Casimir bounds for Fe₈Mn as a 3×3 grid

Sites 1, 2, 3, 4, 6, 7, 8, 9 are Fe³⁺ (s = 5/2); site 5 is Mn³⁺ (s = 2). H = Σ J Sᵢ·Sⱼ over 12 bonds (model values, cm⁻¹):
J = 20 on 2–5, 4–5, 5–6, 5–8
J = 10 on 1–2, 1–4, 2–3, 3–6, 4–7, 6–9, 7–8, 8–9
Bound E₀, the lowest of its 8,398,080 energies, by splitting H into solvable pieces.

Bounds are rounded outwards (lower ones down, upper ones up). Gaps, the slack and its shares come from the printed numbers.

If H is a sum of pieces, E₀ is at least the sum of their lowest eigenvalues. S(A) sums the spins on the sites A, so S(A)² = Σ s(s+1) + 2Σ Sᵢ·Sⱼ. Two such spins of sizes a and b, coupled to c (written a ⊗ b → c), have S(A)·S(B) = [c(c+1) − a(a+1) − b(b+1)]/2. Images are under the 8 symmetries generated by (2 4)(3 7)(6 8) and (1 3)(4 6)(7 9).

Minimizing each bond, E₀ ≥ −8×10×(5/2)×(5/2 + 1) − 4×20×2×(5/2 + 1) = −1260. That would need S₅·S(2,4,6,8) = −4×7 = −28, below its minimum −22.

A star is a site with some of its neighbours. A linear program shares the couplings among stars:
  10 S₅·S(2,4,6,8) ≥ −10×2×(10 + 1) = −220
  10 S₂·S(1,3,5) ≥ −10×(5/2)×(7 + 1) = −200; likewise S₄·S(1,5,7), S₆·S(3,5,9) and S₈·S(5,7,9)
Pairs in several pieces get their full J: 2×10 = 20 on 2–5 (and pairs equivalent by symmetry). So E₀ ≥ −220 − 4×200 = −1020. Bicliques such as S(1,5)·S(2,4) gain nothing.

Any state's mean energy bounds E₀ from above. A collinear state with 2, 4, 6, 8 down satisfies every bond and gives −4×100 − 8×62.5 = −900. In a coupled state Sᵢ acts as gᵢS(A) (projection theorem), with g = 1 at first. Joining A to B adds the energy K times the product S(A)·S(B), where K = Σ J gᵢgⱼ over the bonds between them:
  Align S(1,3,7,9) to 10: g = 1/4.
  Align S(2,4,6,8) to 10: g = 1/4.
  S(2,4,6,8) with S₅, 10 ⊗ 2 → 8: product (72 − 110 − 6)/2 = −22, K = 4×20×(1/4) = 20, energy −440; g scales by (110 − 22)/72 = 11/9 and −2/9.
  S(1,3,7,9) with S(2,4,5,6,8), 10 ⊗ 8 → 2: product (6 − 110 − 72)/2 = −88, K = 8×10×(1/4)×(11/36) = 55/9, energy −4840/9.
So E₀ ≤ −440 − 4840/9 = −8800/9, with S = 2.

method | certified E₀ | relative gap to −998.74
12 bonds | ≥ −1260.00 | 26%
+ 31 stars | ≥ −1020.00 | 2.1%
+ 4 bicliques | ≥ −1020.00 | 2.1%
+ mixtures of S(A)², S(B)², S(A)·S(B) (0.1 s) | ≥ −1020.00 | 2.1%
SDP, ⟨O†O⟩ ≥ 0 for O linear in the spins (8 moments, <0.1 s) | ≥ −1279.66 | 28%
SDP, O quadratic (113 moments, 0.1 s) | ≥ −999.86 | 0.11%
collinear | ≤ −900.00 | 9.9%
coupled | ≤ −977.77 | 2.1%
matrix-product state (80 multiplets kept, S = 2, 3 s) | ≤ −998.74 | 0

Uncertified ⟨Sᵢ·Sⱼ⟩, averaged over images, in the matrix-product state (coupled state in brackets): −7.07 (−6.72) on 1–2, −5.41 (−5.50) on 2–5. The last split's slack, −998.74 + 1020 = 21.26, divides among its pieces by how far their means in that state (from unrounded correlations) exceed their minima:
piece | mean | minimum | share with images
10 S₂·S(1,3,5) | −195.58 | −200 | 83%
10 S₅·S(2,4,6,8) | −216.4 | −220 | 17%